Raising a lower bound with T1 and T2 operators, a few at a time: 6 electrons in 5 orbitals of dimethyl disulfide

Dimethyl disulfide (C₂H₆S₂, SMILES CSSC, with its heavy atoms numbered from the left). Bond lengths in Å: S2–S3 2.03; S3–C4 1.83. We keep 6 electrons in 5 localized RHF/6-31G orbitals, and freeze the other 44. Filled in the mean field: 1 = σ(S2–S3), 2 = σ(S3–C4), 3 = sp(S2). Empty: 4 = σ*(S2–S3), 5 = σ*(S3–C4).

Let a_p and b_p remove an up and a down electron from orbital p, and E_pq = a_p†a_q + b_p†b_q. Then H = Σ h_pq E_pq + ½ Σ (pq|rs) (E_pq E_rs − δ_qr E_ps) is defined by these rounded integrals, with h_pq = h_qp and (pq|rs) = (qp|rs) = (rs|pq). Any others are set to zero. That can drop small repulsion integrals, apart from their mean field, which we add to h. With that and the rounding, this H is only a model of the active space. Energies are in millihartree.
h11 = −2580, h22 = −2323, h33 = −2355, h44 = −1872, h55 = −1587, h12 = −134, h13 = −236, h14 = −35, h15 = −32, h23 = 17, h24 = 65, h25 = −137, h34 = −134, h35 = 9, h45 = 48
(11|11) = 523, (11|22) = 331, (11|33) = 360, (11|44) = 437, (11|55) = 316, (22|22) = 578, (22|33) = 197, (22|44) = 316, (22|55) = 509, (33|33) = 576, (33|44) = 361, (33|55) = 195, (44|44) = 407, (44|55) = 304, (55|55) = 496
(12|12) = 14, (13|13) = 28, (14|14) = 109, (15|15) = 13, (24|24) = 14, (25|25) = 129, (34|34) = 47, (35|35) = 2, (45|45) = 14
(11|12) = 19, (11|13) = 41, (11|15) = 3, (11|23) = −5, (11|24) = −21, (11|25) = 66, (11|34) = 53, (11|35) = −2, (11|45) = −8, (22|12) = 15, (22|13) = 8, (22|14) = −80, (22|15) = 24, (22|23) = −5, (22|25) = −26, (22|34) = 32, (22|35) = −6, (22|45) = −6, (33|12) = 2, (33|14) = 108, (33|15) = −5, (33|23) = 2, (33|24) = −17, (33|25) = 21, (33|34) = −22, (33|35) = 6, (33|45) = −10, (44|12) = 9, (44|13) = 20, (44|15) = −2, (44|23) = −3, (44|24) = −11, (44|25) = 61, (44|34) = 29, (55|12) = 6, (55|13) = 8, (55|14) = −72, (55|15) = 17, (55|23) = −4, (55|24) = 4, (55|25) = −45, (55|34) = 30, (55|35) = −4
(12|14) = −7, (12|15) = 11, (12|23) = −2, (12|24) = −12, (12|25) = 9, (12|34) = 3, (12|35) = −2, (12|45) = −11, (13|14) = 12, (13|23) = −2, (13|24) = −2, (13|34) = 33, (13|35) = −2, (14|15) = −5, (14|23) = 2, (14|24) = −5, (14|25) = −29, (14|34) = −9, (14|35) = 2, (14|45) = −7, (15|24) = −10, (15|25) = −7, (15|35) = −2, (15|45) = −11, (23|24) = 2, (23|25) = −2, (23|34) = −3, (24|25) = −5, (24|45) = 12, (25|34) = 9, (25|45) = 6, (34|35) = −3, (35|45) = 2

E₀ is the lowest energy of this finite-basis H for N↑ = 3 up and N↓ = 3 down electrons. Write u_p = a_p†a_p and d_p = b_p†b_p for the occupations. ⟨H⟩ is linear in the moments, the expectation values of normal-ordered products, which make up the reduced density matrices (RDMs). As H is real, we can take the state to be real, so that a product and its adjoint have the same moment. We also average every state over exchanging up and down, so that ⟨d1⟩ = ⟨u1⟩ and so on. Minimizing ⟨H⟩ over all values of the moments that meet a chosen set of necessary conditions is a semidefinite program, and gives a lower bound (the variational 2-RDM method, or bootstrap).

The N-representability conditions that we impose are:
- Sum rules: ⟨(N↑ − 3)X⟩ = ⟨(N↓ − 3)X⟩ = 0, where X is 1, a_p†a_q or b_p†b_q.
- The square O†O has ⟨O†O⟩ ≥ 0 for every real combination O of the operators in a chosen basis, so that their moment matrix ⟨A†B⟩ is positive semidefinite. It has a block for each way of changing N↑ and N↓, up to exchanging them: a†a (with b†b and 1), a†b, aa, ba, a†a†, a†b†, a and a†. Complete blocks give the P (pair), Q (hole pair) and G (particle–hole) conditions.

For a cubic operator O, the three-body terms cancel in the anticommutator {O†, O} = O†O + OO†, which we take as its square. So ⟨{O†, O}⟩ ≥ 0 is one more condition on the same moments (Erdahl). Cubic operators in the basis get blocks of their own, with entries ⟨{A†, B}⟩. The blocks are a†aa (with b†ba) and b†aa, which if complete give the T2 condition, and aaa and baa, which give T1.

This H is small enough to diagonalize, so we do that first. To make a trial state, we take the main kets of the exact lowest state, and optimize and round their amplitudes. This trial state, which we don't normalize, gives an upper bound. In its kets, pq creates the singlet pair a_p†b_q† + a_q†b_p†, and pp creates a_p†b_p†.
ψ = 1000|11 22 33⟩ − 97|11 33 55⟩ − 97|22 33 44⟩ − 37|11 22 44⟩ − 27|13 22 44⟩ − 12|12 33 44⟩ − 11|12 33 45⟩ − 11|12 33 55⟩ + 10|33 44 55⟩ + 9|11 22 34⟩ − 9|11 33 44⟩ − 8|11 25 34⟩ + 8|14 25 33⟩ − 7|22 33 55⟩ + 4|11 44 55⟩ + 4|22 33 45⟩ + 3|11 22 45⟩ + 3|11 23 44⟩ + 3|11 24 33⟩ − 3|11 25 33⟩ + 3|11 33 45⟩ + 3|13 44 55⟩ − 3|14 22 33⟩ − 2|11 24 35⟩ + 2|11 25 44⟩ − 2|13 22 55⟩ − 2|14 22 35⟩ − 2|15 22 33⟩ + 2|15 33 44⟩ − |11 22 35⟩ + |11 23 55⟩ − |11 34 55⟩ + |14 33 55⟩ − |15 22 34⟩ − |24 33 55⟩
Its energy is U ≈ −9398.846, and its correlation energy, counted from its first ket, is 28. The orbitals hold 1.98, 1.98, 2.00, 0.03 and 0.02 electrons, each rounded separately. By the gap we mean U minus the lower bound, and by a gain or loss a rise or fall of the lower bound. We also use E₀ to judge our progress and decide when to stop.

We start with every linear and quadratic operator in the basis. The bound is then −9399.533.

At each step we look for single operators or small groups that would rule out the current minimizer, and shortlist them, mainly by cheap estimates that use ψ. We try each candidate by solving again, and keep the one that raises the bound most per operator. Those that we show or work through are picked afterwards: the winner, and a sample that favours large gains and violations. Choices are made before rounding, and ties or very near ties are broken arbitrarily. Gains, losses and computed bounds follow from the rounded gaps, so a very small gain or loss shows as zero. Moments, matrix entries, weights and other diagnostics are each rounded from unrounded values, so they can disagree in the last digits, or show as zero when small. Numbers are computed in floating point unless they are called proved. Proved bounds are rounded outwards, and the windows between them come from the printed numbers, as do percentages. By the minimizer we mean the optimal moments, taken near their analytic centre if they aren't unique.

In tables, O combines the new operators, and perhaps some already in the basis, so that its square has a negative average at the minimizer.

Steps 1 to 8, showing only what we keep:
step | gap | add | O | ⟨{O†, O}⟩ | in ψ | gain
1 | 0.687 | b4†a4a1, b4†a5a2, b5†a4a2 | b4†a4a1 + 0.9 b4†a5a2 + 0.3 b5†a4a2 | −0.0010 | 0.00066 | 0.168
2 | 0.519 | b3†a3a1 | b4†a4a1 + 0.7 b3†a3a1 + 0.14 b5†a4a2 | −0.00017 | 0.00016 | 0.053
3 | 0.466 | b5†a5a1 | b5†a5a1 − 0.2 b5†a4a2 | −0.00039 | 0.00023 | 0.027
4 | 0.439 | b2†a2a1 | b2†a2a1 − 0.6 b4†a4a1 − 0.5 b4†a5a2 | −0.00042 | 0.00024 | 0.032
5 | 0.407 | b4†a2a1 | b2†a2a1 − 0.9 b4†a5a2 + 0.01 b4†a2a1 | −0.00013 | 0.00037 | 0.034
6 | 0.373 | b4†a4a3 | b4†a4a1 + 0.7 b4†a5a2 − 0.6 b4†a4a3 + 0.2 b5†a4a2 | −0.00014 | 0.00017 | 0.028
7 | 0.345 | b1†a5a2, b5†a5a4 | b5†a5a4 + 0.9 b1†a5a2 | −0.00022 | 0.00014 | 0.023
8 | 0.322 | b1†a4a3 | (no short one found with round coefficients and a sizeable violation) | – | – | 0.010

The dual solution is a certificate: it writes ⟨H⟩ as the bound plus nonnegative terms, such as weighted squares. A term's slack is its value in ψ, so the slacks add up to the gap and show where the bound, or ψ, falls short. In a tight certificate, an operator's square can therefore have a large weight only if the operator nearly annihilates ψ. A certificate's split into squares isn't unique, so squares that we quote in different places can come from different splits. If a square averages to −v at the minimizer, forcing it up to zero should raise the bound by about kv²/2, where k is its stiffness. A new operator often gains more than that, since it allows other squares too. One extra solve gives the stiffness of every square: 1/k = gᵀ(∇²Φ)⁻¹g, where g is the gradient of that average with respect to the independent moments, and Φ = −μ Σ log det is the interior-point solver's barrier, summed over the blocks and scalar inequalities, at the central path's point with μ = gap/200.

Step 9. The gap is 0.312. We try 32 candidates, and show 9.
Slack in each block or other part of the certificate, leaving out any that rounds to zero: a†a 0.150, a†b 0.025, ba 0.009, a†a† 0.029, a†b† 0.036, b†aa 0.063.
Terms with most slack, taking at most one from each block: the square of a2†a5 + b2†b5 − 0.61 u2 + 1.02 + … with weight 214 has 0.06; the square of b4†a5a2 + 0.95 b4†a4a1 − 0.31 b5†a5a1 − 0.28 b4†a4a3 + … with weight 299 has 0.05; the square of a1†a4† − 0.81 a2†a5† + 0.16 a2†a4† − 0.13 a1†a5† + … with weight 395 has 0.024.
add | lowest eigenvector of the enlarged matrix | eigenvalue −v | eigenvector's square in ψ | k | kv²/2 | gain
b1†a4a1 | 0.7 b5†a5a4 + 0.6 b1†a4a1 − 0.3 b4†a5a2 + 0.3 b2†a2a1 + … | −0.00015 | 0.000092 | 430000 | 0.005 | 0.010
b1†a4a1, b1†a4a2, b2†a5a1 | 0.8 b1†a4a1 + 0.5 b5†a5a4 + 0.3 b1†a5a2 − 0.2 b1†a4a3 + … | −0.00026 | 0.000085 | 490000 | 0.017 | 0.034
b1†a4a1, b2†a5a1, b4†a4a2 | 0.6 b1†a4a1 + 0.5 b5†a5a4 + 0.4 b1†a5a2 + 0.2 b2†a2a1 + … | −0.00024 | 0.000088 | 540000 | 0.016 | 0.028
b1†a4a2 | 0.6 b4†a5a2 + 0.5 b4†a4a1 − 0.3 b5†a5a4 + 0.04 b1†a4a2 + … | −0.000012 | 0.000070 | 20000000 | 0.001 | 0.003
b1†a5a3 | 0.8 b1†a5a2 + 0.6 b5†a5a4 + 0.2 b4†a4a1 − 0.1 b1†a5a3 + … | −0.000050 | 0.000057 | 4500000 | 0.006 | 0.007
b2†a4a1 | 0.5 b5†a5a1 + 0.5 b4†a4a1 − 0.4 b1†a5a2 − 0.4 b2†a4a1 + … | −0.000025 | 0.000053 | 930000 | <0.001 | 0.001
b3†a5a1 | 0.7 b1†a5a2 + 0.6 b5†a5a4 − 0.2 b4†a5a2 + 0.05 b3†a5a1 + … | −0.000023 | 0.000060 | 6100000 | 0.002 | 0.002
b5†a5a3 | 0.7 b5†a5a1 − 0.6 b5†a5a3 − 0.3 b4†a4a3 − 0.2 b1†a5a2 + … | −0.00011 | 0.00013 | 360000 | 0.002 | 0.002
b1a5a1, b2a5a2 | b2a5a2 − 0.1 b1a5a1 | −0.000034 | 0.000059 | 1300000 | 0.001 | 0.001
We keep b1†a4a1, b1†a4a2 and b2†a5a1. Since b1†a4a2 puts an electron into the nearly full σ(S2–S3), and its adjoint puts an electron into the nearly full σ(S3–C4), both nearly annihilate ψ, and its square averages to only 0.019 there. The new certificate has b1†a4a2 in the square of b1†a4a1 + 0.66 b1†a5a2 − 0.28 b5†a5a1 + 0.1 b1†a4a2 + …, with weight 173, and its cross terms with b1†a4a2 supply 35 of the coefficient 56 of ⟨u4a1†a2⟩ in ⟨H⟩.

Step 10. The gap is 0.278. We try 29 candidates, and show 9.
For A = b1†a5a2, B = b5†a5a4, C = b1†a5a3 and D = b2†a5a1,
⟨{A†, A}⟩ = ⟨u1⟩ − ⟨u1d2⟩ − ⟨u1d5⟩ + ⟨u2u5⟩ = 0.000180
⟨{A†, B}⟩ = −⟨a1†b4†b2a5⟩ = −0.000180, ⟨{B†, B}⟩ = ⟨u5⟩ + ⟨u4u5⟩ − ⟨u4d5⟩ − ⟨u5d5⟩ = 0.00026
⟨{A†, C}⟩ = −⟨d1a2†a3⟩ + ⟨u5a2†a3⟩ = 0.000295, ⟨{B†, C}⟩ = −⟨a1†b4†b3a5⟩ = 0.00018, ⟨{C†, C}⟩ = ⟨u1⟩ − ⟨u1d3⟩ − ⟨u1d5⟩ + ⟨u3u5⟩ = 0.00217
⟨{A†, D}⟩ = −⟨a1†b1†b2a2⟩ = −0.00173, ⟨{B†, D}⟩ = −⟨a1†b5†b2a4⟩ = 0.00163, ⟨{C†, D}⟩ = −⟨a1†b1†b3a2⟩ = −0.0003, ⟨{D†, D}⟩ = ⟨u2⟩ + ⟨u1u5⟩ − ⟨u1d2⟩ − ⟨u2d5⟩ = 0.019
So O = A + 0.4B − 0.2C + 0.05D has ⟨{O†, O}⟩ = −0.000037, against 0.000092 in ψ.
Adding b1†a5a3 would give the enlarged matrix the lowest eigenvalue −0.000085, whose eigenvector's square has stiffness 2900000, which suggests a gain of 0.010. It gains 0.014.
Other candidates:
add | eigenvector | −v | in ψ | k | kv²/2 | gain
b1†a5a1, b1†a5a3, b2†a4a2 | 0.7 b2†a4a2 − 0.5 b1†a4a1 + 0.3 b1†a5a2 − 0.3 b1†a5a3 + … | −0.00021 | 0.000067 | 370000 | 0.008 | 0.032
b1†a5a4 | 0.7 b1†a5a2 + 0.5 b4†a5a2 + 0.3 b1†a4a1 + 0.011 b1†a5a4 + … | −0.000060 | 0.000053 | 3300000 | 0.006 | 0.015
b2†a3a2 | 0.8 b2†a2a1 + 0.4 b1†a5a2 + 0.3 b4†a4a1 + 0.2 b2†a3a2 + … | −0.000035 | 0.000043 | 940000 | 0.001 | 0.002
b2†a4a2 | 0.8 b2†a4a2 − 0.5 b1†a4a1 − 0.2 b2†a5a1 − 0.2 b5†a5a4 + … | −0.00013 | 0.00014 | 330000 | 0.003 | 0.010
b3†a2a1 | 0.6 b4†a5a2 − 0.5 b2†a2a1 − 0.4 b5†a5a1 + 0.1 b3†a2a1 + … | −0.000025 | 0.000071 | 8300000 | 0.003 | 0.007
b4†a3a1 | 0.9 b1†a4a1 + 0.2 b1†a4a3 + 0.1 b2†a5a1 + 0.04 b4†a3a1 + … | −0.000078 | 0.000050 | 4200000 | 0.013 | 0.016
b4†a4a2 | 0.7 b1†a5a2 + 0.5 b1†a4a1 + 0.4 b5†a5a4 + 0.2 b4†a4a2 + … | −0.000055 | 0.000055 | 1100000 | 0.002 | 0.005
b1a5a1, b2a5a2 | b2a5a2 − 0.09 b1a5a1 | −0.000012 | 0.000056 | 1600000 | <0.001 | 0.000
We keep b4†a3a1, which takes two electrons from σ(S2–S3) and sp(S2) and puts one into σ*(S2–S3). To see why b1†a4a1 and b4†a3a1 go together, note that b1†a4a1|13 22 44⟩ = b4†a3a1|11 22 33⟩. These kets have amplitudes −27 and 1000 in ψ, so they cancel in b1†a4a1 + 0.027 b4†a3a1. Its square averages to 0.00051 in ψ, against 0.0012 for b1†a4a1 alone.

Step 11. The gap is 0.262. We try 30 candidates, and show 7.
The minimizer has ⟨a1†a5†a4a2⟩ = 0.0042 (0.0037 in ψ; coefficient 72 in ⟨H⟩, counting every term with this moment). For A = b2†a4a2, B = b2†a5a1, C = b1†a4a2 and D = b4†a2a1,
⟨{A†, A}⟩ = ⟨u2⟩ + ⟨u2u4⟩ − ⟨u2d2⟩ − ⟨u2d4⟩ = 0.001150
⟨{A†, B}⟩ = ⟨a1†a5†a4a2⟩ = 0.004181, ⟨{B†, B}⟩ = ⟨u2⟩ + ⟨u1u5⟩ − ⟨u1d2⟩ − ⟨u2d5⟩ = 0.01919
⟨{A†, C}⟩ = ⟨a1†a2⟩ − ⟨d2a1†a2⟩ − ⟨d4a1†a2⟩ = −0.00007, ⟨{B†, C}⟩ = 0, ⟨{C†, C}⟩ = ⟨u1⟩ − ⟨u1d2⟩ − ⟨u1d4⟩ + ⟨u2u4⟩ = 0.0191
⟨{A†, D}⟩ = ⟨a1†b2†b4a4⟩ = 0.01154, ⟨{B†, D}⟩ = −⟨a2†b2†b5a4⟩ = −0.0025, ⟨{C†, D}⟩ = ⟨a1†b1†b4a4⟩ = −0.0958, ⟨{D†, D}⟩ = ⟨u4⟩ + ⟨u1u2⟩ − ⟨u1d4⟩ − ⟨u2d4⟩ = 0.977
So O = A − 0.22B − 0.1C − 0.024D has ⟨{O†, O}⟩ = −0.000033, against 0.00014 in ψ.
Adding b2†a4a2 would give eigenvalue −0.00019 and stiffness 320000, so we expect 0.006. It gains 0.017.
Other candidates:
add | eigenvector | −v | in ψ | k | kv²/2 | gain
b1†a3a2 | 0.6 b4†a5a2 − 0.5 b2†a2a1 − 0.5 b5†a5a1 + 0.04 b1†a3a2 + … | −0.000012 | 0.000061 | 28000000 | 0.002 | 0.004
b1†a5a4 | 0.7 b1†a5a2 + 0.5 b1†a4a1 + 0.5 b4†a5a2 + 0.01 b1†a5a4 + … | −0.000053 | 0.000046 | 7500000 | 0.011 | 0.016
b3†a2a1 | 0.6 b4†a5a2 − 0.5 b2†a2a1 − 0.4 b5†a5a1 + 0.1 b3†a2a1 + … | −0.000019 | 0.000068 | 9500000 | 0.002 | 0.005
b3†a4a1 | 0.6 b5†a5a4 − 0.4 b3†a4a1 + 0.4 b1†a4a1 + 0.3 b1†a5a2 + … | −0.000061 | 0.000083 | 630000 | 0.001 | 0.007
b5†a4a1 | 0.6 b1†a4a1 + 0.4 b4†a4a1 + 0.4 b4†a5a2 − 0.09 b5†a4a1 + … | −0.000019 | 0.000057 | 6800000 | 0.001 | 0.004
b5†a5a3 | 0.6 b1†a5a2 + 0.5 b5†a5a3 − 0.5 b5†a5a1 + 0.3 b4†a4a3 + … | −0.000078 | 0.000062 | 460000 | 0.001 | 0.002
We keep b2†a4a2, which takes two electrons from σ(S3–C4) and σ*(S2–S3) and puts one into σ(S3–C4).

Step 12. The gap is 0.245. We try 31 candidates, and show 10.
For A = b2†a2a1, B = b2†a3a2, C = b5†a4a2 and D = b4†a2a1,
⟨{A†, A}⟩ = ⟨u2⟩ + ⟨u1u2⟩ − ⟨u1d2⟩ − ⟨u2d2⟩ = 0.000221
⟨{A†, B}⟩ = −⟨u2a1†a3⟩ + ⟨d2a1†a3⟩ = −0.000287, ⟨{B†, B}⟩ = ⟨u2⟩ + ⟨u2u3⟩ − ⟨u2d2⟩ − ⟨u2d3⟩ = 0.00098
⟨{A†, C}⟩ = ⟨a1†b5†b2a4⟩ = −0.00157, ⟨{B†, C}⟩ = −⟨a2†b4†b3a5⟩ = −0.00113, ⟨{C†, C}⟩ = ⟨u5⟩ + ⟨u2u4⟩ − ⟨u2d5⟩ − ⟨u4d5⟩ = 0.0214
⟨{A†, D}⟩ = ⟨a2†a4⟩ − ⟨d1a2†a4⟩ − ⟨d2a2†a4⟩ = −0.0042, ⟨{B†, D}⟩ = ⟨a1†b2†b4a3⟩ = 0.000, ⟨{C†, D}⟩ = ⟨a1†b5†b4a4⟩ = 0.000, ⟨{D†, D}⟩ = ⟨u4⟩ + ⟨u1u2⟩ − ⟨u1d4⟩ − ⟨u2d4⟩ = 0.98
So O = A + 0.4B + 0.1C + 0.004D has ⟨{O†, O}⟩ = −0.000060, against 0.000061 in ψ.
Adding b2†a3a2 would give eigenvalue −0.000087 and stiffness 580000, so we expect 0.002. It gains 0.002.
Other candidates:
add | eigenvector | −v | in ψ | k | kv²/2 | gain
b1†a3a1 | 0.6 b1†a5a2 − 0.5 b2†a2a1 + 0.4 b1†a4a1 + 0.2 b1†a3a1 + … | −0.000012 | 0.000041 | 5400000 | <0.001 | 0.001
b1†a3a1, b2†a3a2 | 0.6 b2†a2a1 + 0.5 b2†a3a2 + 0.3 b1†a3a1 + 0.3 b1†a5a2 + … | −0.00013 | 0.000047 | 500000 | 0.004 | 0.004
b1†a3a2 | 0.6 b4†a5a2 + 0.5 b4†a4a1 − 0.4 b2†a2a1 + 0.03 b1†a3a2 + … | −0.0000094 | 0.000058 | 41000000 | 0.002 | 0.003
b1†a5a4 | 0.6 b1†a5a2 + 0.5 b1†a4a1 + 0.4 b4†a5a2 + 0.01 b1†a5a4 + … | −0.000057 | 0.000042 | 6700000 | 0.011 | 0.015
b3†a3a2 | 0.6 b4†a5a2 + 0.5 b4†a4a1 − 0.4 b2†a2a1 − 0.1 b3†a3a2 + … | −0.000010 | 0.000061 | 15000000 | 0.001 | 0.002
b3†a5a2 | 0.7 b1†a5a2 + 0.6 b5†a5a4 − 0.4 b3†a5a2 + 0.2 b1†a4a1 + … | −0.000063 | 0.000046 | 3100000 | 0.006 | 0.011
b4†a5a1 | 0.6 b1†a5a2 + 0.6 b1†a4a1 + 0.4 b5†a5a4 + 0.04 b4†a5a1 + … | −0.000037 | 0.000045 | 11000000 | 0.008 | 0.010
b5†a5a3 | 0.6 b1†a5a2 + 0.5 b2†a2a1 + 0.4 b3†a3a1 + 0.3 b5†a5a3 + … | −0.000031 | 0.000027 | 1300000 | 0.001 | 0.001
b1a5a1, b2a5a2 | b2a5a2 − 0.09 b1a5a1 | −0.000010 | 0.000056 | 1700000 | <0.001 | 0.000
We keep b1†a5a4, which takes two electrons from σ*(S2–S3) and σ*(S3–C4) and puts one into σ(S2–S3). Note that (b4†a5a2)†|12 33 44⟩ = (b1†a5a4)†|11 22 33⟩. These kets have amplitudes −12 and 1000 in ψ, so they cancel in the adjoint of b4†a5a2 + 0.012 b1†a5a4. Its square averages to 0.00027 in ψ, against 0.00041 for b4†a5a2 alone.

Step 13. The gap is 0.230. We try 30 candidates, and show 10.
Slack by part: a†a 0.112, a†b 0.018, ba 0.005, a†a† 0.017, a†b† 0.027, b†aa 0.051.
The minimizer has ⟨u4d5⟩ = 0.00107 (0.00072 in ψ). For A = b5†a5a4, B = b1†a5a2, C = b3†a5a2 and D = b1†a5a4,
⟨{A†, A}⟩ = ⟨u5⟩ + ⟨u4u5⟩ − ⟨u4d5⟩ − ⟨u5d5⟩ = 0.000174
⟨{A†, B}⟩ = −⟨a1†b4†b2a5⟩ = −0.000133, ⟨{B†, B}⟩ = ⟨u1⟩ − ⟨u1d2⟩ − ⟨u1d5⟩ + ⟨u2u5⟩ = 0.000172
⟨{A†, C}⟩ = −⟨a2†b5†b3a4⟩ = 0.000152, ⟨{B†, C}⟩ = ⟨a1†a3⟩ − ⟨d2a1†a3⟩ − ⟨d5a1†a3⟩ = 0.000066, ⟨{C†, C}⟩ = ⟨u3⟩ + ⟨u2u5⟩ − ⟨u2d3⟩ − ⟨u3d5⟩ = 0.00039
⟨{A†, D}⟩ = ⟨a1†a5⟩ − ⟨d4a1†a5⟩ − ⟨d5a1†a5⟩ = −0.0024, ⟨{B†, D}⟩ = −⟨d1a2†a4⟩ + ⟨u5a2†a4⟩ = −0.0032, ⟨{C†, D}⟩ = −⟨a1†b2†b4a3⟩ = 0.000, ⟨{D†, D}⟩ = ⟨u1⟩ − ⟨u1d4⟩ − ⟨u1d5⟩ + ⟨u4u5⟩ = 0.98
So O = A + 0.9B − 0.5C + 0.005D has ⟨{O†, O}⟩ = −0.000068, against 0.00010 in ψ.
Adding b3†a5a2 would give eigenvalue −0.000065 and stiffness 3600000, so we expect 0.008. It gains 0.015.
Other candidates:
add | eigenvector | −v | in ψ | k | kv²/2 | gain
b1†a3a1, b2†a3a2 | 0.6 b2†a2a1 + 0.5 b2†a3a2 + 0.4 b1†a3a1 + 0.3 b1†a5a2 + … | −0.00012 | 0.000043 | 530000 | 0.004 | 0.006
b1†a5a3 | 0.8 b1†a5a2 − 0.5 b1†a4a1 + 0.3 b5†a5a4 − 0.2 b1†a5a3 + … | −0.000055 | 0.000034 | 4400000 | 0.007 | 0.012
b2†a3a2 | 0.8 b2†a2a1 − 0.4 b2†a4a2 + 0.4 b2†a3a2 + 0.2 b1†a5a2 + … | −0.000071 | 0.000049 | 640000 | 0.002 | 0.003
b3†a4a1 | 0.6 b1†a4a1 + 0.5 b5†a5a4 + 0.4 b1†a5a2 − 0.3 b3†a4a1 + … | −0.000024 | 0.000042 | 4000000 | 0.001 | 0.006
b3†a4a3 | 0.6 b5†a5a4 + 0.6 b3†a4a3 + 0.5 b1†a4a1 + 0.2 b1†a5a2 + … | −0.000038 | 0.000042 | 860000 | 0.001 | 0.003
b3†a5a3 | 0.7 b1†a5a2 + 0.6 b5†a5a4 − 0.3 b1†a4a1 − 0.1 b3†a5a3 + … | −0.000015 | 0.000018 | 7800000 | 0.001 | 0.002
b4†a3a2 | 0.6 b1†a5a2 + 0.5 b2†a4a2 − 0.4 b1†a4a1 − 0.009 b4†a3a2 + … | −0.000048 | 0.000025 | 7800000 | 0.009 | 0.013
b4†a5a4 | 0.7 b5†a5a4 + 0.6 b4†a5a4 − 0.3 b2†a4a2 + 0.2 b4†a4a1 + … | −0.000071 | 0.000060 | 320000 | 0.001 | 0.002
b5†a4a1 | 0.5 b4†a5a2 + 0.4 b1†a4a1 − 0.4 b2†a4a2 − 0.1 b5†a4a1 + … | −0.000016 | 0.000053 | 6400000 | 0.001 | 0.003
We keep b3†a5a2, which takes two electrons from σ(S3–C4) and σ*(S3–C4) and puts one into sp(S2). Since b3†a5a2 puts an electron into the nearly full sp(S2), and its adjoint puts an electron into the nearly full σ(S3–C4), both nearly annihilate ψ, and its square averages to only 0.0004 there. The new certificate has b3†a5a2 in the square of b1†a5a2 + 0.52 b1†a4a1 + 0.4 b5†a5a4 − 0.27 b3†a5a2 + …, with weight 297, and its cross terms with b3†a5a2 supply −158 of the coefficient −944 of ⟨a1†a3⟩ in ⟨H⟩.

Step 14. The gap is 0.215. We try 30 candidates, and show 8.
Terms with most slack: the square of a2†a5 + b2†b5 − 0.34 u5 + 0.41 + … with weight 297 has 0.05; the square of b4†a5a2 + 0.82 b4†a4a1 − 0.62 b1†a4a1 − 0.52 b2†a2a1 + … with weight 130 has 0.020.
add | eigenvector | −v | in ψ | k | kv²/2 | gain
b1†a2a1, b1†a3a2 | 0.8 b1†a2a1 − 0.3 b4†a5a2 + 0.3 b1†a5a2 + 0.2 b1†a3a2 + … | −0.00011 | 0.000031 | 340000 | 0.002 | 0.006
b1†a5a3 | 0.7 b1†a4a1 − 0.6 b1†a5a2 + 0.2 b1†a5a3 − 0.2 b1†a4a3 + … | −0.000055 | 0.000039 | 4800000 | 0.007 | 0.012
b2†a3a2 | 0.8 b2†a2a1 − 0.4 b2†a4a2 + 0.3 b2†a3a2 − 0.2 b4†a4a1 + … | −0.000058 | 0.000043 | 820000 | 0.001 | 0.002
b3†a2a1 | 0.6 b4†a5a2 + 0.4 b4†a4a1 − 0.3 b2†a2a1 + 0.1 b3†a2a1 + … | −0.000015 | 0.000053 | 13000000 | 0.001 | 0.003
b4†a3a2 | 0.7 b1†a5a2 − 0.5 b1†a4a1 + 0.4 b2†a4a2 − 0.01 b4†a3a2 + … | −0.000051 | 0.000021 | 8100000 | 0.011 | 0.013
b4†a4a2 | 0.5 b5†a5a4 − 0.5 b4†a5a2 + 0.3 b4†a4a2 + 0.3 b1†a4a1 + … | −0.000070 | 0.000049 | 470000 | 0.001 | 0.002
b4†a5a4 | 0.6 b4†a5a4 + 0.6 b5†a5a4 − 0.3 b2†a4a2 − 0.2 b4†a4a1 + … | −0.000088 | 0.000065 | 220000 | 0.001 | 0.001
b5†a5a2 | 0.7 b4†a5a2 + 0.5 b5†a5a2 − 0.3 b5†a5a4 − 0.2 b2†a4a2 + … | −0.00010 | 0.000022 | 390000 | 0.002 | 0.005
We keep b4†a3a2, which takes two electrons from σ(S3–C4) and sp(S2) and puts one into σ*(S2–S3).

Step 15. The gap is 0.202. We try 30 candidates, and show 7.
add | eigenvector | −v | in ψ | k | kv²/2 | gain
b1†a5a3 | 0.7 b1†a4a1 − 0.5 b1†a5a2 − 0.3 b1†a4a3 + 0.2 b1†a5a3 + … | −0.000046 | 0.000028 | 5200000 | 0.006 | 0.011
b2†a5a2 | 0.6 b4†a5a2 + 0.5 b1†a5a2 − 0.4 b2†a5a2 − 0.3 b5†a5a1 + … | −0.000034 | 0.000081 | 990000 | 0.001 | 0.002
b2†a5a3 | 0.7 b5†a5a4 + 0.6 b2†a4a2 − 0.2 b3†a3a1 + 0.1 b2†a5a3 + … | −0.000055 | 0.000032 | 2800000 | 0.004 | 0.006
b3†a3a2 | 0.6 b4†a5a2 + 0.5 b4†a4a1 − 0.4 b2†a2a1 − 0.1 b3†a3a2 + … | −0.0000071 | 0.000049 | 17000000 | <0.001 | 0.002
b4†a4a2 | 0.5 b5†a5a4 − 0.5 b4†a5a2 + 0.4 b1†a5a2 + 0.4 b4†a4a2 + … | −0.000077 | 0.000042 | 340000 | 0.001 | 0.002
b5†a5a2 | 0.6 b4†a5a2 + 0.5 b5†a5a2 − 0.3 b5†a5a4 − 0.3 b1†a5a2 + … | −0.00012 | 0.000022 | 320000 | 0.002 | 0.006
b5†a5a3 | 0.5 b2†a2a1 + 0.4 b3†a3a1 + 0.4 b5†a5a4 + 0.3 b5†a5a3 + … | −0.000022 | 0.000020 | 1400000 | <0.001 | 0.001
We keep b1†a5a3, which takes two electrons from sp(S2) and σ*(S3–C4) and puts one into σ(S2–S3).

Step 16. The gap is 0.191. We try 27 candidates, and show 4.
Gains from some candidates: b2†a5a3 → 0.006; b3†a2a1 → 0.003; b4†a4a2 → 0.001; b5†a5a2 → 0.006.
A larger group can help where its members can't. So when progress is slow, we may also add many of a block's operators at once, and repeatedly drop those that the certificate needs least. Of the groups along the way that are small enough for one step (never over 14) and keep over 15% of the gain that the pruning starts with, we take the one that gains most per operator. Blocks that are hardly violated or lack fewer than four operators are left out. A dash means that the operators added gain too little to be worth pruning, or that pruning left no such group. In block a†aa the pruning starts from only 64 of the missing operators.
block | lowest eigenvalue if complete | missing operators | gain from all | group left by pruning | its gain | per operator
a†aa | −0.00052 | 175 | 0.172 | – | – | –
b†aa | −0.00033 | 30 | 0.138 | b1†a5a1, b2†a5a2, b2†a5a4, b3†a5a1, b3†a4a2, b3†a5a3, b3†a5a4, b4†a5a1, b4†a5a4, b5†a2a1, b5†a3a2, b5†a5a2 | 0.094 | 0.0078
baa | −0.00026 | 50 | 0.083 | b1a2a1, b2a2a1, b3a2a1, b3a3a1, b4a4a1, b5a5a1, b1a3a2, b3a3a2, b4a4a2, b5a4a2, b2a5a2, b5a5a2, b4a4a3, b5a5a4 | 0.021 | 0.0015
We keep b1†a5a1, b2†a5a2, b2†a5a4, b3†a5a1, b3†a4a2, b3†a5a3, b3†a5a4, b4†a5a1, b4†a5a4, b5†a2a1, b5†a3a2 and b5†a5a2.

Step 17. The gap is 0.097. We try 22 candidates, and show 9.
Terms with most slack: the square of a2†a5 + b2†b5 − 0.18 a1†a4 − 0.28 + … with weight 322 has 0.037; the square of b1†a4a1 + 0.58 b1†a5a1 − 0.55 b4†a5a4 + 0.55 b1†a5a2 + … with weight 243 has 0.010.
add | eigenvector | −v | in ψ | k | kv²/2 | gain
b4†a5a3 | 0.6 b4†a5a4 − 0.3 b4†a5a2 − 0.3 b1†a5a1 − 0.06 b4†a5a3 + … | −0.000028 | 0.000016 | 7000000 | 0.003 | 0.006
b1†a2a1 | 0.5 b3†a5a3 + 0.5 b1†a5a3 + 0.4 b3†a5a1 − 0.2 b1†a2a1 + … | −0.000029 | 0.000025 | 8500000 | 0.004 | 0.006
b1†a2a1, b1†a3a2, b3†a4a1 | 0.8 b1†a2a1 − 0.4 b3†a4a1 − 0.3 b1†a5a3 + 0.2 b1†a3a2 + … | −0.000089 | 0.000028 | 930000 | 0.004 | 0.016
b1†a2a1, b3†a2a1 | 0.6 b1†a2a1 + 0.4 b3†a2a1 − 0.4 b1†a4a1 − 0.3 b1†a5a3 + … | −0.000076 | 0.000043 | 1500000 | 0.004 | 0.009
b2†a4a1 | 0.6 b2†a4a2 + 0.4 b2†a4a1 + 0.3 b1†a5a3 − 0.3 b1†a4a1 + … | −0.000014 | 0.000022 | 8100000 | 0.001 | 0.002
b2†a5a3 | 0.7 b5†a5a4 − 0.3 b1†a4a3 + 0.3 b2†a4a2 + 0.2 b2†a5a3 + … | −0.000029 | 0.0000067 | 8800000 | 0.004 | 0.004
b4†a4a2 | 0.6 b4†a5a4 + 0.5 b4†a4a2 − 0.2 b5†a5a2 − 0.2 b2†a4a2 + … | −0.000046 | 0.000020 | 1100000 | 0.001 | 0.004
b5†a3a1 | 0.6 b1†a5a3 + 0.5 b5†a5a4 − 0.4 b1†a4a1 + 0.007 b5†a3a1 + … | −0.000030 | 0.000028 | 5700000 | 0.003 | 0.004
b5†a4a1 | 0.5 b2†a4a2 + 0.4 b5†a5a1 − 0.4 b4†a5a4 + 0.07 b5†a4a1 + … | −0.0000085 | 0.000021 | 21000000 | 0.001 | 0.001
We keep b4†a5a3, which takes two electrons from sp(S2) and σ*(S3–C4) and puts one into σ*(S2–S3).

Step 18. The gap is 0.091. We try 18 candidates.
Slack by part: a†a 0.047, a†b 0.003, ba 0.002, a†a† 0.003, a†b† 0.014, b†aa 0.022.
As a check, we then solve for each operator not yet in block b†aa, with these gains: b1†a2a1 → 0.005; b1†a3a1 → 0.003; b1†a3a2 → 0.004; b2†a3a1 → 0.001; b2†a4a1 → 0.002; b2†a3a2 → 0.004; b2†a4a3 → 0.002; b2†a5a3 → 0.004; b3†a2a1 → 0.003; b3†a4a1 → 0.004; b3†a3a2 → 0.004; b3†a4a3 → 0.001; b4†a4a2 → 0.003; b5†a3a1 → 0.004; b5†a4a1 → 0.002; b5†a4a3 → 0.001; b5†a5a3 → 0.002.
The best of these is also the best of our candidates. We keep b1†a2a1, which takes two electrons from σ(S2–S3) and σ(S3–C4) and puts one into σ(S2–S3).

Step 19. The gap is 0.086. We try 15 candidates, and show 8.
add | eigenvector | −v | in ψ | k | kv²/2 | gain
b1†a3a1 | 0.5 b2†a2a1 − 0.4 b1†a5a3 − 0.3 b5†a5a4 − 0.2 b1†a3a1 + … | −0.000013 | 0.000017 | 5200000 | <0.001 | 0.002
b1†a3a2 | 0.8 b1†a2a1 − 0.3 b1†a5a1 − 0.2 b1†a4a1 + 0.2 b1†a3a2 + … | −0.000043 | 0.000019 | 2400000 | 0.002 | 0.005
b2†a4a1 | 0.6 b2†a4a2 + 0.3 b1†a5a3 + 0.3 b2†a4a1 − 0.3 b1†a4a1 + … | −0.0000087 | 0.000013 | 15000000 | 0.001 | 0.002
b2†a3a2 | 0.8 b2†a2a1 − 0.3 b5†a5a2 − 0.3 b4†a5a2 + 0.2 b2†a3a2 + … | −0.000012 | 0.000015 | 16000000 | 0.001 | 0.002
b2†a5a3 | 0.8 b5†a5a4 − 0.3 b1†a4a3 + 0.2 b1†a4a1 + 0.2 b2†a5a3 + … | −0.000023 | 0.0000056 | 13000000 | 0.003 | 0.005
b3†a2a1 | 0.7 b1†a2a1 + 0.5 b3†a2a1 − 0.4 b1†a4a1 − 0.2 b1†a5a2 + … | −0.000046 | 0.000055 | 1400000 | 0.001 | 0.003
b3†a4a3 | 0.7 b5†a5a4 + 0.5 b3†a4a3 + 0.4 b1†a4a1 − 0.2 b1†a5a3 + … | −0.0000069 | 0.000017 | 2400000 | <0.001 | 0.001
b5†a3a1 | 0.6 b1†a5a3 − 0.4 b1†a4a1 + 0.4 b5†a5a4 + 0.007 b5†a3a1 + … | −0.000025 | 0.000028 | 4700000 | 0.001 | 0.004
We keep b1†a3a2, which takes two electrons from σ(S3–C4) and sp(S2) and puts one into σ(S2–S3).

Step 20. The gap is 0.081. We try 14 candidates, and show 8.
add | eigenvector | −v | in ψ | k | kv²/2 | gain
b2†a4a3 | 0.6 b5†a5a4 − 0.4 b1†a4a1 + 0.4 b1†a5a3 + 0.2 b2†a4a3 + … | −0.000012 | 0.000015 | 16000000 | 0.001 | 0.003
b5†a3a1 | 0.5 b1†a5a3 − 0.4 b1†a4a1 + 0.4 b5†a5a4 + 0.006 b5†a3a1 + … | −0.000019 | 0.000014 | 14000000 | 0.003 | 0.005
b2†a5a3 | 0.8 b5†a5a4 + 0.3 b2†a4a2 − 0.2 b1†a4a3 + 0.2 b2†a5a3 + … | −0.000020 | 0.0000082 | 18000000 | 0.004 | 0.005
b3†a2a1 | 0.6 b3†a2a1 + 0.4 b1†a5a1 − 0.3 b1†a3a2 − 0.3 b1†a4a1 + … | −0.000033 | 0.000035 | 3200000 | 0.002 | 0.004
b3†a3a2 | 0.6 b3†a3a2 − 0.5 b1†a2a1 − 0.3 b5†a5a2 − 0.3 b1†a5a3 + … | −0.000016 | 0.000012 | 5400000 | 0.001 | 0.002
b4†a4a2 | 0.6 b4†a4a2 − 0.5 b5†a5a2 − 0.3 b4†a5a2 − 0.2 b1†a4a1 + … | −0.000021 | 0.0000043 | 3100000 | 0.001 | 0.002
b5†a4a1 | 0.4 b2†a4a2 + 0.4 b5†a5a1 − 0.4 b4†a5a4 + 0.07 b5†a4a1 + … | −0.0000084 | 0.000012 | 21000000 | 0.001 | 0.001
b5†a5a3 | 0.4 b1†a5a3 + 0.4 b5†a5a3 − 0.3 b4†a5a2 − 0.3 b5†a5a1 + … | −0.000024 | 0.000021 | 3100000 | 0.001 | 0.003
We keep b5†a3a1, which takes two electrons from σ(S2–S3) and sp(S2) and puts one into σ*(S3–C4).

Step 21. The gap is 0.076. We try 15 candidates, and show 8.
add | eigenvector | −v | in ψ | k | kv²/2 | gain
b2†a4a3 | 0.5 b2†a4a2 − 0.4 b1†a4a1 − 0.4 b2†a4a3 + 0.4 b3†a5a3 + … | −0.0000082 | 0.000016 | 11000000 | <0.001 | 0.002
b2†a5a3 | 0.7 b5†a5a4 + 0.4 b1†a4a1 − 0.3 b1†a5a3 + 0.2 b2†a5a3 + … | −0.000018 | 0.000010 | 19000000 | 0.003 | 0.005
b3†a2a1 | 0.5 b3†a2a1 + 0.5 b1†a5a1 − 0.3 b1†a4a1 + 0.3 b1†a4a3 + … | −0.000022 | 0.000024 | 5200000 | 0.001 | 0.003
b3†a4a1 | 0.5 b5†a5a4 − 0.5 b3†a4a1 + 0.5 b1†a4a1 + 0.3 b1†a5a2 + … | −0.000017 | 0.0000064 | 11000000 | 0.002 | 0.003
b3†a3a2 | 0.6 b3†a3a2 − 0.3 b5†a5a2 − 0.3 b1†a2a1 − 0.3 b1†a5a3 + … | −0.000020 | 0.000010 | 4100000 | 0.001 | 0.002
b5†a4a1 | 0.4 b4†a5a4 − 0.4 b5†a5a1 − 0.4 b2†a4a2 − 0.07 b5†a4a1 + … | −0.0000082 | 0.000014 | 19000000 | 0.001 | 0.001
b5†a4a3 | 0.5 b2†a4a2 + 0.5 b5†a5a4 + 0.4 b5†a5a1 + 0.022 b5†a4a3 + … | −0.0000040 | 0.000015 | 31000000 | <0.001 | 0.001
b5†a5a3 | 0.4 b5†a5a3 + 0.3 b1†a5a3 − 0.3 b4†a5a2 + 0.3 b5†a5a4 + … | −0.000026 | 0.000019 | 2400000 | 0.001 | 0.003
We keep b2†a5a3, which takes two electrons from sp(S2) and σ*(S3–C4) and puts one into σ(S3–C4).

Step 22. The gap is 0.071. We try 13 candidates, and show 6.
Terms with most slack: the square of a2†a5 + b2†b5 − 0.28 a1†a4 − 0.58 + … with weight 226 has 0.024; the square of b1†a4a1 + 0.71 b1†a5a1 − 0.6 b2†a4a2 + 0.45 b1†a5a2 + … with weight 225 has 0.006; the square of a3†b3† + 0.91 a1†b1† + 0.22 a1†b3† + 0.22 a3†b1† + … with weight 487 has 0.005.
add | eigenvector | −v | in ψ | k | kv²/2 | gain
b1†a3a1 | 0.5 b2†a2a1 − 0.4 b1†a4a1 − 0.3 b3†a3a1 − 0.3 b1†a3a1 + … | −0.000016 | 0.000017 | 8100000 | 0.001 | 0.002
b2†a3a2 | 0.6 b2†a2a1 − 0.5 b2†a4a2 + 0.3 b1†a2a1 + 0.3 b2†a3a2 + … | −0.000018 | 0.000015 | 5300000 | 0.001 | 0.002
b2†a4a3 | 0.6 b2†a4a2 + 0.4 b3†a5a3 − 0.3 b2†a4a3 + 0.3 b1†a5a3 + … | −0.0000043 | 0.000014 | 16000000 | <0.001 | 0.000
b3†a2a1 | 0.5 b3†a2a1 + 0.5 b1†a5a1 − 0.4 b1†a4a1 + 0.3 b1†a4a3 + … | −0.000021 | 0.000028 | 3900000 | 0.001 | 0.002
b3†a4a1 | 0.7 b3†a4a1 + 0.3 b3†a3a1 + 0.3 b2†a5a3 + 0.2 b4†a5a4 + … | −0.000016 | 0.0000079 | 6000000 | 0.001 | 0.001
b5†a5a3 | 0.4 b5†a5a3 + 0.4 b1†a4a1 − 0.3 b3†a5a3 + 0.3 b5†a5a4 + … | −0.000027 | 0.000017 | 2600000 | 0.001 | 0.003
We keep b5†a5a3, which takes two electrons from sp(S2) and σ*(S3–C4) and puts one into σ*(S3–C4).

At step 7 we also tried adding many operators at once and pruning them, but got no better small group. With 38 operators added, the bound is −9398.914 and the gap is 0.068. We stop here, because little is left to gain in this way.

To judge what completing one block would gain, we can add up kv²/2 over the negative eigenvectors that it would have at the last minimizer:
block | lowest eigenvalue | Σ kv²/2 | gain
a†aa | −0.00020 | 0.074 | 0.049
b†aa | −0.000040 | 0.009 | 0.015
aaa | 0 | 0 | 0.000
baa | −0.000043 | 0.008 | 0.008
Completing every cubic block would leave a gap of 0.019.

To see which of the first 18 choices still matter, we take each out of the final basis in turn:
operators | gain when added | loss if removed now
b4†a4a1, b4†a5a2, b5†a4a2 | 0.168 | 0.040
b3†a3a1 | 0.053 | 0.002
b5†a5a1 | 0.027 | 0.003
b2†a2a1 | 0.032 | 0.002
b4†a2a1 | 0.034 | 0.013
b4†a4a3 | 0.028 | 0.002
b1†a5a2, b5†a5a4 | 0.023 | 0.041
b1†a4a3 | 0.010 | 0.005
b1†a4a1, b1†a4a2, b2†a5a1 | 0.034 | 0.080
b4†a3a1 | 0.016 | 0.010
b2†a4a2 | 0.017 | 0.006
b1†a5a4 | 0.015 | 0.018
b3†a5a2 | 0.015 | 0.009
b4†a3a2 | 0.013 | 0.005
b1†a5a3 | 0.011 | 0.015
b1†a5a1, b2†a5a2, b2†a5a4, b3†a5a1, b3†a4a2, b3†a5a3, b3†a5a4, b4†a5a1, b4†a5a4, b5†a2a1, b5†a3a2, b5†a5a2 | 0.094 | 0.109
b4†a5a3 | 0.006 | 0.004
b1†a2a1 | 0.005 | 0.008

Call an orbital full if it holds over 1.5 electrons in ψ, empty if under 0.5, and otherwise half-full. This is what the bound loses when a whole class of operators is taken out of the basis, leaving aside the constant and any linear operators:
takes electrons from | puts them into | operators | loss
full, full | full | 4 | 0.015
empty, full | full | 14 | 0.176
empty, empty | full | 3 | 0.044
full, full | empty | 6 | 0.102
empty, full | empty | 9 | 0.094
empty, empty | empty | 2 | 0.047

The sum-of-squares certificate for the conditions that we chose, rounded to rational numbers and verified in exact arithmetic, proves E₀ ≥ −9398.915. These are some of its main squares:
weight | operator | slack
557 | b1†a5a2 + 0.34 b4†a5a2 − 0.19 b3†a5a2 + 0.12 b2†a5a1 + … | 0.002
412 | b1†a4a1 + 0.39 b1†a4a3 − 0.17 b2†a5a2 − 0.15 b3†a5a3 + … | 0.004
343 | b4†a5a2 − 0.34 b5†a5a4 + 0.29 b2†a4a2 + 0.22 b5†a5a1 + … | 0.002
315 | b1†a5a1 − 0.72 b2†a4a2 − 0.3 b3†a5a1 + 0.29 b3†a5a3 + … | 0.003
257 | b2†a5a2 + 0.62 b5†a5a2 + 0.22 b5†a5a4 + 0.19 b1†a2a1 + … | 0.001
249 | b4†a5a4 + 0.31 b3†a5a3 + 0.26 b1†a5a3 + 0.21 b3†a5a1 + … | 0.001

With the trial state, we have proved −9398.915 ≤ E₀ ≤ −9398.846, a window of 0.069, or 0.25% of ψ's correlation energy. Our earlier diagonalization gave E₀ ≈ −9398.865, so the lower bound is off by 0.050 and the upper by 0.019.